A particle in a convex octagon

The vertices are A(1, 0), B(2, 0), C(4, 1), D(4, 2), E(3, 3), F(1, 3), G(0, 2) and H(0, 1). Bound the lowest eigenvalue λ of the continuum −∇² with hard walls.

Bounds are rounded outwards (lower ones down, upper ones up), and mean energies are rounded up. Gaps and errors come from the printed bounds.

Each side has a linear function d that vanishes on it, and a point's distance from it is d/|∇d|.

side | function | length | value at (2, 3/2) | length/distance
AB | d₁ = y | 1 | 3/2 | 2/3
BC | d₂ = 2y + 2 − x | √5 | 3 | 5/3
CD | d₃ = 4 − x | 1 | 2 | 1/2
DE | d₄ = 6 − x − y | √2 | 5/2 | 4/5
EF | d₅ = 3 − y | 2 | 3/2 | 4/3
FG | d₆ = x + 2 − y | √2 | 5/2 | 4/5
GH | d₇ = x | 1 | 2 | 1/2
HA | d₈ = x + y − 1 | √2 | 5/2 | 4/5

The area is S = 9.5, the perimeter P = 11.4787, and the last column adds up to Q = 7.0667. As d₁ + d₅ = 3, the inradius is R ≤ 3/(1 + 1) ≤ 1.500. With j = 2.4048255… the first zero of J₀, the classical inequalities for convex regions give:

name | inequality | bound
Hersch | λ ≥ (π/2R)² | 1.096
Makai | λ ≥ (πP/4S)² | 0.9005
Faber–Krahn | λ ≥ πj²/S | 1.912
Pólya–Szegő | λ ≤ j²Q/2S | 2.151
Pólya | λ ≤ (πP/2S)² | 3.603

Next, |∇ψ|² = (1/13)(2∂xψ − 3∂yψ)² + (1/13)(3∂xψ + 2∂yψ)². The longest chords in these directions are (7/8)×(2, −3) (between F and (11/4, 3/8)) and 1×(3, 2) (between H and E). On a chord t×v, the squared derivative along v costs at least π²/t², so λ ≥ π²(64/637 + 1/13) ≥ 1.750.

Barta's bound is the infimum of −∇²φ/φ for a positive φ. With φ = d₁^0.3 d₂^0.7 d₃^0.6 d₄^0.5 d₅^0.6 d₆^0.5 d₇^0.5 d₈^0.6 that ratio is

0.21/d₁² + 1.05/d₂² + 0.24/d₃² + 0.5/d₄² + 0.24/d₅² + 0.5/d₆² + 0.25/d₇² + 0.48/d₈² − 0.84/(d₁d₂) + 0.3/(d₁d₄) + 0.36/(d₁d₅) + 0.3/(d₁d₆) − 0.36/(d₁d₈) − 0.84/(d₂d₃) + 0.7/(d₂d₄) + 1.68/(d₂d₅) + 2.1/(d₂d₆) + 0.7/(d₂d₇) − 0.84/(d₂d₈) − 0.6/(d₃d₄) + 0.6/(d₃d₆) + 0.6/(d₃d₇) + 0.72/(d₃d₈) − 0.6/(d₄d₅) + 0.5/(d₄d₇) + 1.2/(d₄d₈) − 0.6/(d₅d₆) + 0.72/(d₅d₈) − 0.5/(d₆d₇) − 0.6/(d₇d₈).

Exact Bernstein coefficients on 11 triangles show it to be at least 1.55. At (1.8, 1.5), where d = (1.5, 3.2, 2.2, 2.7, 1.5, 2.3, 1.8, 2.3), it is 1.558. This bound is below Faber–Krahn's.

Crouzeix–Raviart elements prove λ₂ ≥ 4.33, so Temple's bound is mean − variance/(4.33 − mean). The trial states are d₁d₂d₃d₄d₅d₆d₇d₈ times a polynomial. The mean energy and variance below belong to the polynomial that is best for Temple, and Rayleigh's upper bound has its own.

degree | terms | mean | variance | Temple | Rayleigh | gap/Rayleigh | time
0 | 1 | 2.2495 | 2.997 | 0.808 | 2.2495 | 64% | 8 ms
1 | 3 | 2.261 | 2.995 | 0.813 | 2.234 | 64% | 9 ms
2 | 6 | 2.167 | 2.422 | 1.047 | 2.090 | 50% | 10 ms
4 | 15 | 2.1813 | 1.757 | 1.363 | 2.051 | 34% | 20 ms
6 | 28 | 2.176 | 1.396 | 1.527 | 2.040 | 25% | 30 ms
8 | 45 | 2.1678 | 1.165 | 1.628 | 2.0361 | 20% | 50 ms

Lehmann–Goerisch with 881 quintic finite-element functions gives 2.033234 ≤ λ ≤ 2.033240. Measured from the latter, Temple's error at degree 8 is about 140 times Rayleigh's. At B, with 153.4°, ψ grows as r^1.17, but these polynomials as r².